Cutting a C₂₄H₁₆ hydrocarbon with five hexagons into fragments: lower bounds in the Hubbard model

The molecule is C₂₄H₁₆, with the SMILES C=C1C=CC2=C3C1=CC1=CC=C(C4=CC=CC=C4)C=C1C3=CC=C2. Its 24 carbons, numbered in that order, have one π orbital each, and the 28 bonds are 1–2–…–18, 19–20–21–22–23–24, 2–7, 5–24, 6–21, 9–20, 12–19 and 13–18. The Hamiltonian is H = −Σ tᵢⱼhᵢⱼ + U Σ nᵢ↑nᵢ↓, where hᵢⱼ = Σσ (c†ᵢσ cⱼσ + h.c.) hops along a bond. The hopping tᵢⱼ is 1.1 on 1–2 and 3–4, 0.9 on 2–3, 2–7, 4–5 and 12–13, and 1 on the other bonds, with U = 4.

We bound E₀, the lowest energy of this finite lattice model with 24 π electrons, using interacting pieces of at most six atoms.

Bounds are rounded outwards (lower ones down, upper ones up), unless marked “about”. Gaps and percentages come from the printed numbers.

From above, the best determinant found, which breaks spin symmetry with |n↑ − n↓| up to 0.85, gives −12.767 and a matrix-product state of bond dimension 300 gives E₀ ≤ −15.678, with a hopping energy of −26.8. For a lower bound, put xᵢ = nᵢ − 1 and qᵢ = xᵢ²/2. Since Σxᵢ = 0, the on-site terms equal 4Σqᵢ. If H is cut into pieces, E₀ is at least the sum of their lowest eigenvalues, each taken over all electron numbers N and spins S (Anderson's bound).

Start with the bonds. Each term is shared equally among those of the 28 pieces that contain it. Like pieces share a row.

piece | how many | N, S | energy ≥
−1.1h₁₂ + 4q₁ + (4/3)q₂ | 1 | 2, 0 | −1.2392
−0.9h₂₃ + (4/3)q₂ + 2q₃ | 2 | 2, 0 | −1.1503
−0.9h₂₇ + (4/3)(q₂ + q₇) | 2 | 2, 0 | −1.2529
−1.1h₃₄ + 2(q₃ + q₄) | 1 | 2, 0 | −1.4167
−h₅₆ + (4/3)(q₅ + q₆) | 5 | 2, 0 | −1.4416
−h₅,₂₄ + (4/3)q₅ + 2q₂₄ | 10 | 2, 0 | −1.3334
−h₁₀,₁₁ + 2(q₁₀ + q₁₁) | 7 | 2, 0 | −1.2361

So E₀ ≥ −1.2392 − 2×1.1503 − 2×1.2529 − 1.4167 − 5×1.4416 − 10×1.3334 − 7×1.2361 = −36.6570. The pieces' ground states disagree: ⟨q₂⟩ is 0.120 in {1, 2} but 0.163 in {2, 7} (the symmetry-averaged trial state has 0.117). Moving a little of a term to the piece where it contributes the higher energy raises the sum.

The next table tunes the shares, then adds a free-electron piece that spans the whole graph (its minimum is −Σ|one-electron levels|), and then lets overlapping pieces trade terms Sᵢ·Sⱼ, xᵢxⱼ and longer hops that cancel in the sum. A piece that lies inside a larger one is dropped. A linking piece is a bond that those rings miss, with its neighbours if that makes at most six.

pieces | how many | atoms in each | equal | tuned | free piece | trades | gap/hopping energy | seconds
bonds | 28 | 2 | −36.66 | −36.56 | −27.54 | −27.54 | 44% | 1.9
stars (an atom and its neighbours) | 23 | 3–4 | −21.79 | −18.91 | −18.91 | −18.79 | 12% | 3.4
connected triples | 41 | 3 | −24.34 | −22.00 | −21.45 | −21.40 | 21% | 9.6
hexagons with linking pieces | 7 | 4–6 | −19.72 | −18.78 | −18.65 | −18.48 | 10% | 12
connected sets of four | 69 | 4 | −24.03 | −18.49 | −18.49 | −17.91 | 8.3% | 83
bonds with all their neighbours | 27 | 4–6 | −21.33 | −17.97 | −17.97 | −17.34 | 6.2% | 58

For the bonds with all their neighbours, the three steps remove 59%, 0% and 11% of the equal shares' gap. The connected sets of four end above the hexagons with linking pieces, although the latter have up to six atoms. Without the free piece, the tuned bonds do worse than simply dropping U, which gives about −33.25.

Here is a whole certificate on the hexagons with linking pieces, with the shares from the column “free piece” rounded. A piece's slack is its mean in the trial state less its bound.

piece | copies | N, S | energy ≥ | slack
−1.1h₁₂ − 0.6h₂₃ − 0.7h₂₇ + 4q₁ + 4.3q₂ − 0.1q₃ + 0.2q₇ | 1 | 3, 1/2 or 5, 1/2 | −1.529 | 0.163
−0.3(h₂₃ + h₆₇) − 0.1h₂₇ − 1.1h₃₄ − 0.8h₄₅ − 0.6h₅₆ − 0.3q₂ + 4.1q₃ + 4q₄ + 1.9(q₅ + q₆) + 0.8q₇ | 1 | 6, 0 | −2.107 | 0.508
−0.3h₅₆ − 0.9h₅,₂₄ − 0.2h₆,₂₁ − 0.8h₂₁,₂₂ − (h₂₂,₂₃ + h₂₃,₂₄) + 2.1q₅ + 0.4q₆ + 1.5q₂₁ + 4(q₂₂ + q₂₃ + q₂₄) | 1 | 6, 0 | −2.686 | 0.260
−0.6(h₆₇ + h₂₀,₂₁) − 0.5h₆,₂₁ − 0.9(h₇₈ + h₈₉) − 0.4h₉,₂₀ + 1.7(q₆ + q₂₀) + 3q₇ + 4q₈ + 1.9q₉ + 2.5q₂₁ | 1 | 6, 0 | −2.533 | 0.814
−0.9h₉,₁₀ − 0.4h₉,₂₀ − h₁₀,₁₁ − 0.5h₁₁,₁₂ − 0.6h₁₂,₁₉ − 0.8h₁₉,₂₀ + 2.1q₉ + 4(q₁₀ + q₁₉) + 3.6q₁₁ + 0.7q₁₂ + 2.3q₂₀ | 1 | 6, 0 | −2.668 | 0.414
−0.5h₁₁,₁₂ − 0.9h₁₂,₁₃ − 0.4h₁₂,₁₉ − 0.6(h₁₃,₁₄ + h₁₃,₁₈) + 0.4(q₁₁ + q₁₄ + q₁₈) + 3.3q₁₂ + 4q₁₃ | 1 | 6, 0 | −1.881 | 0.316
−0.4(h₁₃,₁₄ + h₁₃,₁₈) − (h₁₄,₁₅ + h₁₅,₁₆ + h₁₆,₁₇ + h₁₇,₁₈) + 3.6(q₁₄ + q₁₈) + 4(q₁₅ + q₁₆ + q₁₇) | 1 | 6, 0 | −2.979 | 0.075
−0.1(h₂₇ + h₄₅ + h₅₆ + h₅,₂₄ + h₆₇ + h₇₈ + h₈₉ + h₉,₁₀) − 0.3h₆,₂₁ − 0.2(h₉,₂₀ + h₁₉,₂₀ + h₂₁,₂₂) − 0.4h₂₀,₂₁ | 1 | free | −2.378 | 0.533

So E₀ ≥ −1.529 − 2.107 − 2.686 − 2.533 − 2.668 − 1.881 − 2.979 − 2.378 = −18.761. The slacks add up to 3.083, which is this certificate's gap, and 26% of that lies in the piece on {6, 7, 8, 9, 20, 21}. The best entry in the table of all the cuts gives −17.34 ≤ E₀ ≤ −15.678.